Proving Temple's hypothesis for ¹Σ⁺, ³Σ⁺ and ³Π in BeHe₂⁶⁺ (line with spacings R and 2R, R = 1 bohr)

Two electrons move in the continuum around fixed nuclei: He(1), He(2) and Be lie on a line in that order, with spacings R and 2R, where R = 1. In atomic units Ĥ = h₁ + h₂ + 1/r₁₂, with h = −∇²/2 − 2/r_He(1) − 2/r_He(2) − 4/r_Be. Energies omit the nuclear repulsion, 4/1 + 8/2 + 8/3 ≈ 10.667. The point group is C∞v, of whose rotations about the z axis only multiples of 45° are used to sort the states. In each of the sectors ¹Σ⁺ (totally symmetric), ³Σ⁺ and ³Π (transforming like x), the levels are E₀ ≤ E₁ ≤ …, with each multiplet counted once. How much repulsion must a bound on E₁ keep for Temple's inequality to bound E₀?

Bounds are rounded outwards (lower ones and ρ down, upper ones up). Gaps and widths come from the printed numbers, and the gaps are rounded up.

For a normalized ψ of K symmetrized correlated Gaussians, λ = ⟨Ĥ⟩ is an upper bound and r = (Ĥ − λ)ψ is the residual. If λ < ρ ≤ E₁, then (Ĥ − E₀)(Ĥ − ρ) ≥ 0, which gives Temple's E₀ ≥ λ − ‖r‖²/(ρ − λ). Even with half its kinetic energy, h is certified to stay above −21. So with T the electrons' kinetic energy and any s > 0, Ĥ + c ≥ (T + s)/2 for c = 42 + s/2. Dividing the product by Ĥ + c discounts the residual's short wavelengths, and gives the weighted bound E₀ ≥ λ − μ(ρ + c)/(ρ − λ) for a certified μ ≥ 2⟨r|(T + s)⁻¹|r⟩. Both norms are rounded up far enough to cover the rounding of λ.

The states of h below −1.72 are counted by the eigenvalues above 1 of its Birman–Schwinger kernel. Expanding that in 1950 Sturmians, with a bound on the rest, shows that eigenvalue number 24 is at most 0.982, so there are only 23: 9×σ + 5×π + 2×δ. Gaussian orbitals |i⟩ approximate those, and 5×σ + 3×π more, marked °, allow for correlation. Bounds on their residuals prove h ≥ Σ eᵢ|i⟩⟨i| − 1.72(1 − P), where P projects on all 34. These are the main ones used below, with their radius about the centre of charge, their mean inverse distance from each kind of centre (which shows where they sit) and their e:

orbital | √⟨r²⟩ | ⟨1/r_He(1)⟩ | ⟨1/r_He(2)⟩ | ⟨1/r_Be⟩ | e
1σ | 1.31 | 0.33 | 0.50 | 4.00 | −9.674
2σ | 1.28 | 1.40 | 1.95 | 0.46 | −6.131
3σ | 1.50 | 1.43 | 1.06 | 0.63 | −4.552
1π | 1.57 | 0.42 | 0.60 | 0.90 | −3.700
4σ | 1.6 | 0.85 | 1.11 | 0.86 | −3.547
5σ | 2.2 | 0.29 | 0.39 | 1.05 | −3.275
2π | 1.8 | 0.67 | 0.76 | 0.60 | −3.140
6σ | 2.2 | 0.64 | 0.63 | 0.49 | −2.620
3π | 2.3 | 0.58 | 0.55 | 0.51 | −2.226
7σ | 2.7 | 0.56 | 0.52 | 0.44 | −2.216
4π | 2.9 | 0.33 | 0.41 | 0.46 | −2.060
5π | 3.3 | 0.37 | 0.42 | 0.40 | −1.784
11σ° | 1.9 | 1.55 | 0.72 | 2.04 | −1.042
8π° | 2.1 | 0.54 | 0.70 | 1.31 | −0.510

Without repulsion a configuration has its bare energy, the sum of its e. A state with an electron outside P is only known to lie above −9.674 − 1.72 = −11.394, a ceiling on every bound from these orbitals. Bazley's projection restores part of the repulsion: by Cauchy–Schwarz, 1/r₁₂ is at least the operator that is (Q r₁₂ Q)⁻¹ on a set Q of configurations and 0 elsewhere, so that replacement lowers every level. A bound is set either by an eigenvalue of the matrix inside Q or by something left outside. Q starts from the lowest two configurations. Each later step adds the lowest one outside if that holds the bound down, and otherwise the one that gains most at that step. The first few give a certificate: with their bare energies D on a diagonal and a rounded matrix M ≥ Q r₁₂ Q, completing squares in D + M⁻¹ − x leaves as many negative ones as there are eigenvalues below x. That is done with the exact M⁻¹ and shown rounded, without terms under 0.0005, and rounding M and x can leave it a little below the table's row for the same configurations. The conclusions use each table's last row, and not these short certificates. Each table also shows how far below λ the two bounds on E₀ fall with that ρ, rounded up.

¹Σ⁺ has 14·15/2 (σ⊗σ) + 8·9/2 (π⊗π) + 2·3/2 (δ⊗δ) = 144 configurations. With K = 128 (8.0 s), λ = −17.0055081, ‖r‖² = 1.35, s = 10, c = 47 and μ = 3.10×10⁻⁶.

added to Q | its bare energy | ρ set by | ρ | ρ − λ | Temple gap | weighted gap
nothing |  | 1σ 2σ | −15.805 | 1.2005081 | 1.13 | 0.0000806
(1σ)² | −9.674 − 9.674 = −19.348 | 1σ 2σ | −15.805 | 1.2005081 | 1.13 | 0.0000806
1σ 2σ | −9.674 − 6.131 = −15.805 | Q's matrix | −15.378 | 1.6275081 | 0.830 | 0.0000603
1σ 3σ | −9.674 − 4.552 = −14.226 | Q's matrix | −15.362 | 1.6435081 | 0.822 | 0.0000597
2σ 5σ | −6.131 − 3.275 = −9.406 | Q's matrix | −15.361 | 1.6445081 | 0.821 | 0.0000597
2σ 4σ | −6.131 − 3.547 = −9.678 | Q's matrix | −15.360 | 1.6455081 | 0.821 | 0.0000597
1σ 6σ | −9.674 − 2.620 = −12.294 | Q's matrix | −15.359 | 1.6465081 | 0.820 | 0.0000596
all 144 |  | Q's matrix | −15.353 | 1.6525081 | 0.817 | 0.0000594

Dropping the repulsion already gives ρ > λ. For the first three, with x = −15.363:

rows of M | rows of M⁻¹, to four decimals | diagonal of D + M⁻¹ − x
0.549  −0.035  −0.072 | 1.8332  0.0422  0.0688 | −2.1518
−0.035  2.344  −0.504 | 0.0422  0.4494  0.1031 | 0.0074
−0.072  −0.504  2.227 | 0.0688  0.1031  0.4746 | 1.6116

The quadratic form is about −2.152(v₁ − 0.020v₂ − 0.032v₃)² + 1.614(v₃ + 0.065v₂)² + 0.0015v₂². Outside Q nothing is below 1σ 4σ at −13.221, so E₁ ≥ −15.363, against the table's −15.362.

³Σ⁺ has 14·13/2 (σ⊗σ) + 8·7/2 (π⊗π) + 2·1/2 (δ⊗δ) = 120 configurations. With K = 256 (28 s), λ = −15.3469555, ‖r‖² = 0.849, s = 10, c = 47 and μ = 3.90×10⁻⁶.

added to Q | its bare energy | ρ set by | ρ | ρ − λ | Temple gap | weighted gap
nothing |  | 1σ 3σ | −14.226 | 1.1209555 | 0.758 | 0.0001141
1σ 2σ | −9.674 − 6.131 = −15.805 | 1σ 3σ | −14.226 | 1.1209555 | 0.758 | 0.0001141
1σ 3σ | −9.674 − 4.552 = −14.226 | Q's matrix | −13.754 | 1.5929555 | 0.533 | 0.0000814
1σ 4σ | −9.674 − 3.547 = −13.221 | Q's matrix | −13.729 | 1.6179555 | 0.525 | 0.0000802
1σ 7σ | −9.674 − 2.216 = −11.890 | Q's matrix | −13.726 | 1.6209555 | 0.524 | 0.0000801
1σ 6σ | −9.674 − 2.620 = −12.294 | Q's matrix | −13.721 | 1.6259555 | 0.523 | 0.0000799
1σ 11σ° | −9.674 − 1.042 = −10.716 | Q's matrix | −13.719 | 1.6279555 | 0.522 | 0.0000798
all 120 |  | Q's matrix | −13.705 | 1.6419555 | 0.518 | 0.0000791

Dropping the repulsion already gives ρ > λ. For the first three, with x = −13.73:

rows of M | rows of M⁻¹, to four decimals | diagonal of D + M⁻¹ − x
2.347  −0.496  0.119 | 0.4470  0.1008  0.0073 | −1.6280
−0.496  2.248  −0.667 | 0.1008  0.5189  0.1746 | 0.0229
0.119  −0.667  1.914 | 0.0073  0.1746  0.5828 | 1.0918

The quadratic form is about −1.628(v₁ − 0.062v₂ − 0.005v₃)² + 1.092(v₃ + 0.160v₂)² + 0.0011v₂². Outside Q nothing is below 1σ 5σ at −12.949, so E₁ ≥ −13.73, against the table's −13.729.

³Π has 14·8 (σ⊗π) + 8·2 (π⊗δ) = 128 configurations. With K = 256 (46 s), λ = −12.67955, ‖r‖² = 1.67, s = 10, c = 47 and μ = 3.41×10⁻⁵. This ψ also reaches ³Φ, which Bazley's bound puts above −11.394.

added to Q | its bare energy | ρ set by | ρ | ρ − λ | Temple gap | weighted gap
nothing |  | 1σ 2π | −12.814 | −0.13445 | no bound | no bound
1σ 1π | −9.674 − 3.700 = −13.374 | Q's matrix | −12.710 | −0.03045 | no bound | no bound
1σ 2π | −9.674 − 3.140 = −12.814 | Q's matrix | −12.284 | 0.39555 | 4.23 | 0.00300
1σ 3π | −9.674 − 2.226 = −11.900 | Q's matrix | −12.268 | 0.41155 | 4.06 | 0.00288
1σ 5π | −9.674 − 1.784 = −11.458 | Q's matrix | −12.262 | 0.41755 | 4.00 | 0.00284
1σ 8π° | −9.674 − 0.510 = −10.184 | Q's matrix | −12.253 | 0.42655 | 3.92 | 0.00278
1σ 4π | −9.674 − 2.060 = −11.734 | Q's matrix | −12.247 | 0.43255 | 3.87 | 0.00274
all 128 |  | Q's matrix | −12.220 | 0.45955 | 3.64 | 0.00259

In this order it takes two configurations to lift ρ above λ. For the first three, with x = −12.269:

rows of M | rows of M⁻¹, to four decimals | diagonal of D + M⁻¹ − x
1.507  −0.491  0.029 | 0.7154  0.1607  0.0289 | −0.3896
−0.491  2.293  −0.595 | 0.1607  0.4998  0.1128 | −0.0452
0.029  −0.595  2.594 | 0.0289  0.1128  0.4111 | 0.7801

The quadratic form is about 0.780(v₃ + 0.037v₁ + 0.145v₂)² − 0.391(v₁ − 0.401v₂)² + 0.0012v₂². Outside Q nothing is below 1σ 4π at −11.734, so E₁ ≥ −12.269, against the table's −12.268.

Below, E₀ is enclosed by λ and the smallest gap. Separate Ritz calculations bound E₁ from above. The width of E₀'s enclosure is given relative to the ionization energy (the ion's ground energy, from a separate trial function, less this level's upper bound: −9.672 + 17.005 = 7.333 for ¹Σ⁺, −9.672 + 15.346 = 5.674 for ³Σ⁺, −9.672 + 12.679 = 3.007 for ³Π).

sector | leading configurations of E₀ → E₁ (uncertified) | E₀ | width | E₁ | E₁ − E₀
¹Σ⁺ | (1σ)² (98%) → 1σ 2σ (99%) | [−17.0055675, −17.0055081] | 0.00081% | [−15.353, −15.341] | [1.652, 1.665]
³Σ⁺ | 1σ 2σ (over 99%) → 1σ 3σ (96%) | [−15.3470346, −15.3469555] | 0.0014% | [−13.705, −13.691] | [1.641, 1.657]
³Π | 1σ 1π (79%) → 1σ 2π (75%) | [−12.68214, −12.67955] | 0.086% | [−12.22, −12.197] | [0.459, 0.486]

The second Ritz value of ψ's Gaussians, −15.333 in ¹Σ⁺, is above E₁ and would be a false ρ. The lowest triplet is ³Σ⁺, as the same methods give ³Π ≥ −12.68214, ³Δ ≥ −11.589 and at least −11.394 in every other sector.